Barta and Temple with polynomials for a quadratic-plus-quartic potential in a box

(a) A particle in the interval |x| < 1, with ψ = 0 on the boundary, has H = −d²/dx² + V with V = 8x⁴ − 4x² (ħ²/2m = 1). E₀ is its lowest energy. Enclose E₀.
(b) As in (a), with V = 12x⁴ − 4x².

Bounds are rounded outwards (lower ones down, upper ones up), the second level without V is rounded down, and energy variances are rounded up. Gaps and percentages come from the rounded numbers as printed.

(a) The ground state has no node, so work among even states. By symmetry all formulas are written for x > 0.

If ψ > 0 inside, Barta's inequality gives E₀ ≥ inf U, where U = Hψ/ψ.

For ψ = (1 − x²)(1 − x²/8) = 1 − 9x²/8 + x⁴/8, Hψ = 9/4 − 11x²/2 + 25x⁴/2 − 19x⁶/2 + x⁸, and
  (1 − x)(1 + x)(8 − x²)(U − 2) = 2 − 26x² + 98x⁴ − 76x⁶ + 8x⁸ = (x² − 1/6)²[(1 − x²)(196/3 − 8x²) + 6] + 2(x² − 5/108)² + 83/5832 ≥ 0
so E₀ ≥ 2.

Without V the second level of this sector is 9π²/4 > 22. As
  V + 1/2 = 1/2 − 4x² + 8x⁴ = 8(x² − 1/4)² ≥ 0
H's second level is E₁ ≥ 22 − 1/2 > 21 = ρ. If E₁ ≥ ρ, then (H − E₀)(H − ρ) ≥ 0, so a state of mean energy η < ρ and variance σ² gives Temple's bounds η − σ²/(ρ − η) ≤ E₀ ≤ η.

For ψ = 1 − 7x²/6 + x⁴/6, (H − 2)ψ = 1/3 − 11x²/3 + 37x⁴/3 − 10x⁶ + 4x⁸/3. Averaging over the normalized measure, ⟨xⁿ⟩ = 1/(n + 1). Then
  ‖ψ‖² = ⟨1 − 7x²/3 + 61x⁴/36 − 7x⁶/18 + x⁸/36⟩ = 1 − 7/9 + 61/180 − 1/18 + 1/324 = 206/405
  (ψ, (H − 2)ψ) = ⟨1/3 − 73x²/18 + 50x⁴/3 − 25x⁶ + 271x⁸/18 − 29x¹⁰/9 + 2x¹²/9⟩ = 1/3 − 73/54 + 10/3 − 25/7 + 271/162 − 29/99 + 2/117 = 11383/81081
  ‖(H − 2)ψ‖² = ⟨1/9 − 22x²/9 + 65x⁴/3 − 874x⁶/9 + 679x⁸/3 − 2308x¹⁰/9 + 1196x¹²/9 − 80x¹⁴/3 + 16x¹⁶/9⟩ = 1/9 − 22/27 + 13/3 − 874/63 + 679/27 − 2308/99 + 92/9 − 16/9 + 16/153 = 1657/11781
so η = 2 + (11383/81081)/(206/405) = 469327/206206 and σ² = (1657/11781)/(206/405) − (56915/206206)² < 0.201. Thus E₀ ≥ 469327/206206 − 0.201/(21 − 469327/206206) > 2.2652.

So 2.2652 ≤ E₀ ≤ 2.2761, a gap of 0.44% of the kinetic energy (2.47). Numerically (uncertified) E₀ ≈ 2.27234. On the same scale the lower bounds 2.0000 and 2.2652 miss it by 11% and 0.29%, and the upper by 0.15%.

(b) For ψ = (1 − x²)(1 − x²/5) = 1 − 6x²/5 + x⁴/5, Hψ = 12/5 − 32x²/5 + 84x⁴/5 − 76x⁶/5 + 12x⁸/5, and
  (5 − x²)(U − 17/8) = 11/8 − 143x²/8 + 64x⁴ − 12x⁶ = (x² − 3/20)²(302/5 − 12x²) + 2/125 + 103x²/200 ≥ 0
so E₀ ≥ 17/8 = 2.125.

As
  V + 1/3 = 1/3 − 4x² + 12x⁴ = 12(x² − 1/6)² ≥ 0
H's second level is E₁ ≥ 22 − 1/3 > 21 = ρ.

For ψ = 1 − 4x²/3 + x⁴/3, (H − 2)ψ = 2/3 − 16x²/3 + 50x⁴/3 − 52x⁶/3 + 4x⁸. Averaging over the normalized measure, ⟨xⁿ⟩ = 1/(n + 1). Then
  ‖ψ‖² = ⟨1 − 8x²/3 + 22x⁴/9 − 8x⁶/9 + x⁸/9⟩ = 1 − 8/9 + 22/45 − 8/63 + 1/81 = 1376/2835
  (ψ, (H − 2)ψ) = ⟨2/3 − 56x²/9 + 24x⁴ − 124x⁶/3 + 98x⁸/3 − 100x¹⁰/9 + 4x¹²/3⟩ = 2/3 − 56/27 + 24/5 − 124/21 + 98/27 − 100/99 + 4/39 = 3152/15015
  ‖(H − 2)ψ‖² = ⟨4/9 − 64x²/9 + 152x⁴/3 − 1808x⁶/9 + 468x⁸ − 5584x¹⁰/9 + 3904x¹²/9 − 416x¹⁴/3 + 16x¹⁶⟩ = 4/9 − 64/27 + 152/15 − 1808/63 + 52 − 5584/99 + 3904/117 − 416/45 + 16/17 = 77744/459459
so η = 2 + (3152/15015)/(1376/2835) = 29915/12298 and σ² = (77744/459459)/(1376/2835) − (5319/12298)² < 0.162. Thus E₀ ≥ 29915/12298 − 0.162/(21 − 29915/12298) > 2.4237.

So 2.4237 ≤ E₀ ≤ 2.4326, a gap of 0.36% of the kinetic energy (2.47). Numerically (uncertified) E₀ ≈ 2.43136. On the same scale the lower bounds 2.1250 and 2.4237 miss it by 12% and 0.31%, and the upper by 0.050%.